The first gap of a non-separable three-dimensional optical lattice, without searching the zone

An atom in the infinite continuum has H = −(∂x² + 0.75∂y² + 2∂z²) + V, of period 2π in each coordinate, with

V = −2 C₁ − 1.5 C₂ − 1.5 C₃ − 0.6 C₄ − 0.8 C₅ − 0.8 C₆ + C₇
C₁ = cos x
C₂ = cos y
C₃ = cos z
C₄ = cos x cos z
C₅ = cos 2y
C₆ = cos 2x cos z
C₇ = cos x cos 2y

All quantities are dimensionless, and Eₙ(k) is the nth Bloch level. Bound Δ = min E₂(k) − max E₁(k).

Bounds are rounded outwards (lower ones down, upper ones up). Percentages and bounds on Δ come from the printed numbers.

First compare with separable potentials. For factors in [−1, 1], a product falls short of 1 by at most the sum of their shortfalls, and is at most the mean of their squares. Both bounds are exact at the origin:

−1 + cos x + cos z ≤ C₄ ≤ 1/2 + (1/4) cos 2x + (1/4) cos 2z
−1 + cos 2x + cos z ≤ C₆ ≤ 1/2 + (1/4) cos 4x + (1/4) cos 2z
−1 + cos x + cos 2y ≤ C₇ ≤ 1/2 + (1/4) cos 2x + (1/4) cos 4y
V ≥ V₋ = −1.7 − cos x − 0.15 cos 2x − 0.2 cos 4x − 1.5 cos y + 0.2 cos 2y − 1.5 cos z − 0.35 cos 2z
V ≤ V₊ = 1.9 − 2.6 cos x − 0.55 cos 2x − 1.5 cos y − 0.8 cos 2y + 0.25 cos 4y − 2.9 cos z

Their bands are sums of one-dimensional bands, whose edges are periodic or antiperiodic levels. Leaving out the constants:

axis | V₋: band 1 starts above | V₋: band 2 starts above | V₊: band 1 ends below
x | −0.412 | 0.631 | −1.755
y | −0.744 | 0.357 | −1.113
z | −0.522 | 1.143 | −1.320

So E₁ ≤ 1.9 − 1.755 − 1.113 − 1.32 = −2.288 and, exciting along x, E₂ ≥ −1.7 + 0.631 − 0.744 − 0.522 = −2.335. These bounds overlap, so they don't decide whether there is a gap.

Next put walls at x, y, z = ±π. Every Bloch state is allowed by free (Neumann) walls, and every state within hard (Dirichlet) walls obeys any Bloch condition. So at all k, E₂ is at least the second free level N₂, and E₁ at most the first hard level D₁. The box's states separate by parity. Term by term V ≥ −(2×1 + 1.5×1 + 1.5×1 + 0.6×1 + 0.8×1 + 0.8×1 + 1×1) = −8.2, and subdividing the cell proves V ≥ v = −6.21.

The factor cosⁿ(x/2) vanishes on the walls, and has ⟨−∂x²⟩ = n²/(8n − 4) and ⟨cos hx⟩ = n!²/[(n − h)!(n + h)!]. The product with n = 4, 3 and 2 has kinetic energy 4/7 + 27/80 + 2/3, and ⟨C₁⟩ = 4/5, ⟨C₂⟩ = 3/4, ⟨C₃⟩ = 2/3, ⟨C₄⟩ = 8/15, ⟨C₅⟩ = 3/10, ⟨C₆⟩ = 4/15 and ⟨C₇⟩ = 6/25. So D₁ ≤ −2.682, which with the bound from V₋ gives Δ ≥ 0.347.

N₂ is the least of the second all-even free level and the other parities' lowest ones.

In large bases of sines and cosines, Ritz's method and a Schur complement, with V ≥ −6.21 on the omitted functions, give:

walls | first function | its energy | lowest level | second level
free | 1 | 0 | [−2.816, −2.815] | [−0.741, −0.740]
free | sin(z/2) | 1.25 | [−0.722, −0.721] | –
free | sin(y/2) | 0.9375 | [−1.57898, −1.57897] | –
free | sin(x/2) | 1.25 | [−0.885, −0.884] | –
free | sin(y/2) sin(z/2) | 2.1875 | [0.577, 0.578] | –
free | sin(x/2) sin(z/2) | 2.35 | [0.477, 0.478] | –
free | sin(x/2) sin(y/2) | 2.1875 | [0.767, 0.768] | –
free | sin(x/2) sin(y/2) sin(z/2) | 3.2875 | [2.209, 2.210] | –
hard | cos(x/2) cos(y/2) cos(z/2) | −1.7125 | [−2.75801, −2.75800] | –

So N₂ ≥ −1.57898, from the sin(y/2) level, D₁ ≤ −2.75800, and Δ ≥ 1.17902. Conversely, E₂ ≤ −1.57897 at k = (0, 1/2, 0) and E₁ ≥ −2.75801 at (1/2, 1/2, 1/2), so Δ ≤ 1.17904. Reflected in the walls, a box's states are Bloch states, and here the walls lose nothing within the precision. Smaller bases, with at least one function for each level, fall short of that upper bound on Δ as follows.

kinetic energy up to | free functions | N₂ ≥ | D₁ ≤ | Δ ≥ | relative shortfall | time
1 | 11 | −5.41 | −1.71 | −3.70 | 414% | 0.1 s
2.5 | 28 | −4.23 | −2.02 | −2.21 | 287% | 0.3 s
5 | 65 | −2.15 | −2.59 | 0.44 | 63% | 0.1 s
10 | 159 | −1.604 | −2.738 | 1.134 | 3.8% | 0.2 s
20 | 398 | −1.57905 | −2.75781 | 1.17876 | 0.024% | 0.2 s
40 | 1047 | −1.57898 | −2.75800 | 1.17902 | 0.0017% | 0.6 s

Moving one pair of walls to 0 and 2π gives N₂ ≥ −2.812 and D₁ ≤ −0.753 for x; N₂ ≥ −2.812 and D₁ ≤ −1.53 for y; N₂ ≥ −2.766 and D₁ ≤ −0.702 for z. Each of these fails to separate the bands.